Order of two Bloch levels at A in a tetragonal lattice with space group P4₂/n

A particle in the infinite continuum has H = −∇² + V, with

V = 0.2 C₁ + 0.4 C₂ − 0.2 C₃
C₁ = sin x sin z + sin y sin z
C₂ = cos x cos y cos z
C₃ = sin x sin 2z − sin y sin 2z

The coordinates are the phases bᵢ·r of the cell's reciprocal basis, so ∇² = ∂x² + ∂y² + 0.75∂z², with energies in units of ħ²b₁²/2m. Reciprocal vectors G = (h, j, l) have integer entries, and |G|² = h² + j² + 0.75l².

At Bloch vector k = (1/2, 1/2, 1/2), sector A is even under (x, y, z) → (x + π, y + π, −z), and odd under (−y, x + π, z + π). Sector B is even under (−y, x + π, z + π) and (x + π, y + π, −z). Bound their lowest levels, E_A and E_B, and Δ = E_B − E_A.

Bounds are rounded outwards (lower ones down, upper ones up), and each term in a sum's upper bound is rounded up. Percentages, and bounds on Δ for this V, come from the printed numbers.

Term by term V ≥ −(0.2×2 + 0.4×1 + 0.2×2) = −1.2, and subdividing the cell proves V ≥ v = −0.459.

Sector A has symmetrized waves of kinetic energy 0.6875, 2.1875, 2.6875, …, of which ten are needed.

function | kinetic energy t | mean square
f₁ = sin(x/2 + y/2) sin(z/2) − cos(x/2 − y/2) cos(z/2) | 0.6875 | 1/2
f₂ = sin(x/2 + y/2) sin(3z/2) + cos(x/2 − y/2) cos(3z/2) | 2.1875 | 1/2
f₃ = cos(3x/2 + y/2) cos(z/2) − sin(x/2 − 3y/2) sin(z/2) | 2.6875 | 1/2
f₄ = sin(3x/2 − y/2) sin(z/2) + cos(x/2 + 3y/2) cos(z/2) | 2.6875 | 1/2
f₅ = cos(3x/2 + y/2) cos(3z/2) + sin(x/2 − 3y/2) sin(3z/2) | 4.1875 | 1/2
f₆ = sin(3x/2 − y/2) sin(3z/2) − cos(x/2 + 3y/2) cos(3z/2) | 4.1875 | 1/2
f₇ = sin(3x/2 + 3y/2) sin(z/2) + cos(3x/2 − 3y/2) cos(z/2) | 4.6875 | 1/2
f₈ = sin(3x/2 + 3y/2) sin(3z/2) − cos(3x/2 − 3y/2) cos(3z/2) | 6.1875 | 1/2
f₉ = cos(3x/2 + y/2) cos(5z/2) − sin(x/2 − 3y/2) sin(5z/2) | 7.1875 | 1/2
f₁₀ = sin(3x/2 − y/2) sin(5z/2) + cos(x/2 + 3y/2) cos(5z/2) | 7.1875 | 1/2

C₁f₁ = −(1/2) f₁ − (1/2) f₂ − (1/4) f₃ − (1/4) f₄ + (1/4) f₅ − (1/4) f₆
C₂f₁ = (1/8) f₁ − (1/8) f₂ − (1/8) f₃ − (1/8) f₄ − (1/8) f₅ + (1/8) f₆ − (1/8) f₇ + (1/8) f₈
C₃f₁ = −(1/4) f₅ − (1/4) f₆ + (1/4) f₉ − (1/4) f₁₀
Vf₁ = −0.05 f₁ − 0.15 f₂ − 0.1 f₃ − 0.1 f₄ + 0.05 f₅ + 0.05 f₆ − 0.05 f₇ + 0.05 f₈ − 0.05 f₉ + 0.05 f₁₀

So f₁ has energy θ = 0.6875 − 0.05 = 0.6375, and squared couplings (after normalization) w₂ = 0.15² = 0.0225, w₃ = 0.1² = 0.01, w₄ = 0.1² = 0.01, w₅ = 0.05² = 0.0025, w₆ = 0.05² = 0.0025, w₇ = 0.05² = 0.0025, w₈ = 0.05² = 0.0025, w₉ = 0.05² = 0.0025 and w₁₀ = 0.05² = 0.0025. W = V − v is nonnegative with mean 0.409 in f₁, so Cauchy–Schwarz gives W ≥ |Wf₁⟩⟨Wf₁|/⟨f₁, Wf₁⟩ (Aronszajn). This rank-one term lifts the lowest level of −∇² + v from 0.2285 to at least E, for any E between that and the next level, 1.7285, at which Σ w/(t + v − E) ≤ 0.409²/(E − 0.2285) − 0.409. At E = 0.604 the left side is 0.0225/1.1245 + 0.02/1.6245 + 0.005/3.1245 + 0.0025/3.6245 + 0.0025/5.1245 + 0.005/6.1245 ≤ 0.0201 + 0.0124 + 0.0017 + 0.0007 + 0.0005 + 0.0009 = 0.0363 and the right is at least 0.0364, so E_A ≥ 0.604. V averages 0 in f₂, so f₁ + u f₂ has energy (0.6375 − 0.3 u + 2.1875 u²)/(1 + u²), and u = 0.096 gives E_A ≤ 0.624.

Sector B starts at t = 0.6875, 2.1875, 2.6875, …, of which ten are needed.

function | t | mean square
g₁ = sin(x/2 + y/2) sin(z/2) + cos(x/2 − y/2) cos(z/2) | 0.6875 | 1/2
g₂ = sin(x/2 + y/2) sin(3z/2) − cos(x/2 − y/2) cos(3z/2) | 2.1875 | 1/2
g₃ = cos(3x/2 + y/2) cos(z/2) + sin(x/2 − 3y/2) sin(z/2) | 2.6875 | 1/2
g₄ = sin(3x/2 − y/2) sin(z/2) − cos(x/2 + 3y/2) cos(z/2) | 2.6875 | 1/2
g₅ = cos(3x/2 + y/2) cos(3z/2) − sin(x/2 − 3y/2) sin(3z/2) | 4.1875 | 1/2
g₆ = sin(3x/2 − y/2) sin(3z/2) + cos(x/2 + 3y/2) cos(3z/2) | 4.1875 | 1/2
g₇ = sin(3x/2 + 3y/2) sin(z/2) − cos(3x/2 − 3y/2) cos(z/2) | 4.6875 | 1/2
g₈ = sin(3x/2 + 3y/2) sin(3z/2) + cos(3x/2 − 3y/2) cos(3z/2) | 6.1875 | 1/2
g₉ = cos(3x/2 + y/2) cos(5z/2) + sin(x/2 − 3y/2) sin(5z/2) | 7.1875 | 1/2
g₁₀ = sin(3x/2 − y/2) sin(5z/2) − cos(x/2 + 3y/2) cos(5z/2) | 7.1875 | 1/2

C₁g₁ = (1/2) g₁ + (1/2) g₂ − (1/4) g₃ + (1/4) g₄ + (1/4) g₅ + (1/4) g₆
C₂g₁ = (1/8) g₁ − (1/8) g₂ + (1/8) g₃ − (1/8) g₄ + (1/8) g₅ + (1/8) g₆ − (1/8) g₇ + (1/8) g₈
C₃g₁ = −(1/4) g₅ + (1/4) g₆ + (1/4) g₉ + (1/4) g₁₀
Vg₁ = 0.15 g₁ + 0.05 g₂ + 0.15 g₅ + 0.05 g₆ − 0.05 g₇ + 0.05 g₈ − 0.05 g₉ − 0.05 g₁₀

Here θ = 0.6875 + 0.15 = 0.8375, and w₂ = 0.05² = 0.0025, w₅ = 0.15² = 0.0225, w₆ = 0.05² = 0.0025, w₇ = 0.05² = 0.0025, w₈ = 0.05² = 0.0025, w₉ = 0.05² = 0.0025 and w₁₀ = 0.05² = 0.0025. Now W has mean 0.609, and E = 0.824 lies between 0.2285 and 1.7285. The sum is 0.0025/0.9045 + 0.025/2.9045 + 0.0025/3.4045 + 0.0025/4.9045 + 0.005/5.9045 ≤ 0.0028 + 0.0087 + 0.0008 + 0.0006 + 0.0009 = 0.0138, against 0.609²/0.5955 − 0.609 ≥ 0.0138, so E_B ≥ 0.824. V averages 0 in g₅, so g₁ + u g₅ has energy (0.8375 + 0.3 u + 4.1875 u²)/(1 + u²), and u = −0.045 gives E_B ≤ 0.831.

So far 0.2 ≤ Δ ≤ 0.227, which already puts A lower. Now let P project on a sector's n functions of least kinetic energy, listed above or not. Ritz's upper bound ignores the rest. Schur's lower bound keeps the couplings to them, but lowers V to −0.459 among them. Aronszajn's lowers W = V + 0.459 ≥ 0 to WP(PWP)⁻¹PW, and also bounds the second level, which Temple's inequality needs.

sector | n | Ritz (upper) | Schur | Aronszajn | Temple | (upper − best lower)/splitting | time
A | 1 | 0.638 | 0.601 | 0.604 | 0.587 | 16% | 4 ms
A | 4 | 0.6136 | 0.6102 | 0.6103 | 0.6046 | 1.5% | 5 ms
A | 9 | 0.61132 | 0.61051 | 0.61051 | 0.60816 | 0.38% | 5 ms
A | 21 | 0.6105729 | 0.6105645 | 0.6105646 | 0.6105164 | 0.0038% | 6 ms
A | 48 | 0.61056495 | 0.61056490 | 0.61056490 | 0.61056439 | 2.3×10⁻⁵% | 10 ms
B | 1 | 0.838 | 0.824 | 0.824 | 0.795 | 6.5% | 5 ms
B | 4 | 0.836 | 0.824 | 0.825 | 0.808 | 5.1% | 4 ms
B | 9 | 0.82709 | 0.82625 | 0.82625 | 0.82332 | 0.39% | 5 ms
B | 21 | 0.8263174 | 0.8263124 | 0.8263124 | 0.8262745 | 0.0023% | 6 ms
B | 48 | 0.82631268 | 0.82631262 | 0.82631262 | 0.82631196 | 2.8×10⁻⁵% | 11 ms

Hence 0.21574767 ≤ Δ ≤ 0.21574778, and A is lower. Among all the levels at this k (uncertified), E_A is band 2 and E_B is band 8.

First-order perturbation theory gives Δ = 0.2. Second order gives 0.6375 − 0.0225/1.5 − 0.02/2 − 0.005/3.5 − 0.0025/4 − 0.0025/5.5 − 0.005/6.5 ≈ 0.609223 for A, which is provably too low, by about 0.62% of |Δ|. For B it gives 0.8375 − 0.0025/1.5 − 0.025/3.5 − 0.0025/4 − 0.0025/5.5 − 0.005/6.5 ≈ 0.826842, which is provably too high, by about 0.25% of |Δ|.

By Hellmann–Feynman, ⟨C⟩ is a level's slope in that term's amplitude. The means in the converged states are uncertified, and the last column is proved.

term | mean in f₁ | in state A | in g₁ | in state B | Δ without the term
C₁ | −1/2 | −0.64 | 1/2 | 0.43 | [−0.000001, 0.000001]
C₂ | 1/8 | 0.07 | 1/8 | 0.11 | [0.199, 0.200]
C₃ | 0 | 0.02 | 0 | 0.02 | [0.216, 0.217]